An exciton in a dielectric quantum well

Both carriers lie in the midplane of a slab of width L = 0.5, with 3/2 times its surroundings' permittivity, so v = 1/r + 2Σ 0.2ⁿ/√(r² + 0.25n²) over n ≥ 1. In excitonic units the relative motion in the continuum plane has H = −½∇² + V, with V = −v. Enclose E, the lowest level with angular momentum m = 1.

Bounds are rounded outwards (lower ones down, upper ones up), and coefficients so as to lower each tangent and raise the parabola. Gaps and percentages come from the printed numbers.

On radial functions, with measure r dr, H = −½(d²/dr² + (1/r)d/dr) + 0.5/r² + V. Near 0, v ≈ 1/r + 0.8926, and far out v ≈ 1.5/r − (15/128)/r³. Since V ≥ −1.5/r, the Coulomb level with no nodes, n = 3/2, gives E ≥ −1.5²/(2·1.5²) = −1/2. V is convex in 1/r, so it lies above its tangent at r = 1.6, −0.0376 − 1.404/r. Hence E ≥ −0.0376 − 1.404²/(2·1.5²) ≥ −0.4757. V is concave in r², so it lies below the parabola −0.82 + 0.03706r² that touches at r = 2.7. Its frequency is ω = √0.07412, so E ≤ −0.82 + 2ω ≤ −0.275.

The positive function ψ = r (r + 0.39)^(0.0975) exp(−0.96r) has
  Hψ/ψ = V − 0.4608 + 1.065/r + 0.4686/(r + 0.39) + 0.043996875/(r + 0.39)².
Interval arithmetic shows that this exceeds −0.466 everywhere, so by Barta's theorem E does too.
Some values, each from the unrounded v:
r | r·v | V | tangent | parabola | Hψ/ψ
0.07 | 1.06 | −15.2 | −20.1 | −0.820 | 0.810
0.2 | 1.17 | −5.83 | −7.06 | −0.819 | −0.0489
0.5 | 1.32 | −2.65 | −2.85 | −0.811 | −0.398
1 | 1.42 | −1.42 | −1.44 | −0.783 | −0.461
2 | 1.48 | −0.738 | −0.740 | −0.672 | −0.462
3 | 1.49 | −0.496 | −0.506 | −0.486 | −0.460
5 | 1.50 | −0.299 | −0.318 | 0.107 | −0.458
10 | 1.50 | −0.150 | −0.178 | 2.89 | −0.459

Temple's E ≥ ⟨H⟩ − variance/(ρ − ⟨H⟩) needs a floor ρ under all but one level of m = 1. The tangent at r = 4.3, with n = 5/2, gives −0.0028 − 1.483²/(2·2.5²) ≥ −0.1788. That is used as ρ. The trial φ = r (1 + (8/15)r)exp(−1.2r) has Hφ = r (26/75 − 0.384r)exp(−1.2r) + (V + 1/r)φ, so ⟨H⟩ ≈ 0.43672 − 0.89385 = −0.45713, the first term being kinetic, with variance 6.66e-4. Subtracting 6.66e-4/0.278 gives E ≥ −0.4596.

Lehmann's and Ritz's bounds from r (1 + (α − 2/3)r)exp(−αr), with a geometric sequence of α chosen afresh in each row. The moments (uncertified) are Ritz's, and the variance is that of the mixture with the highest Temple bound. Gaps are relative to the binding at the best upper bound.
functions | first α | ratio | ⟨r⟩ | ⟨v⟩ | variance | lower | upper | gap/binding | seconds, given the α
1 | 1.2 | – | 2.08 | 0.894 | 6.7e-4 | −0.4596 | −0.4571 | 0.0055 | 0.01
2 | 1 | 1.5 | 2.18 | 0.869 | 4.4e-5 | −0.45828 | −0.45812 | 3.5e-4 | 0.01
3 | 1 | 1.5 | 2.18 | 0.869 | 1.9e-5 | −0.458168 | −0.458131 | 8.1e-5 | 0.01
5 | 1 | 1.3 | 2.18 | 0.869 | 2.1e-6 | −0.4581531 | −0.4581472 | 1.3e-5 | 0.02
8 | 1 | 1.3 | 2.18 | 0.869 | 2.2e-8 | −0.458147374 | −0.458147354 | 4.4e-8 | 0.03

So −0.458147374 ≤ E ≤ −0.458147354. Half of the variance comes from r < 1.8 with one function, and from r < 6.4 with 8. Relative to the binding energy, the earlier lower bounds fall short of the best upper one by 9.1% (Coulomb), 3.8% (tangent) and 1.7% (Barta).

Some low levels:
m, level | tangent | parabola | lower | upper
0, 1 | −2.809 | −0.965 | −2.67888 | −2.67887
1, 1 | −0.4757 | −0.275 | −0.45815 | −0.45814
0, 2 | −0.4757 | −0.1243 | −0.41517 | −0.41516
2, 1 | −0.1788 | −0.1243 | −0.17733 | −0.17732
1, 2 | −0.1788 | −0.0699 | −0.17141 | −0.17140
0, 3 | −0.1788 | −0.0448 | −0.16106 | −0.16104
So 2p lies at least 0.0429 below 2s, with which 1/r makes it degenerate. The first two s levels' upper bounds give binding energies in the ratio 6.5, against 9 for 1/r.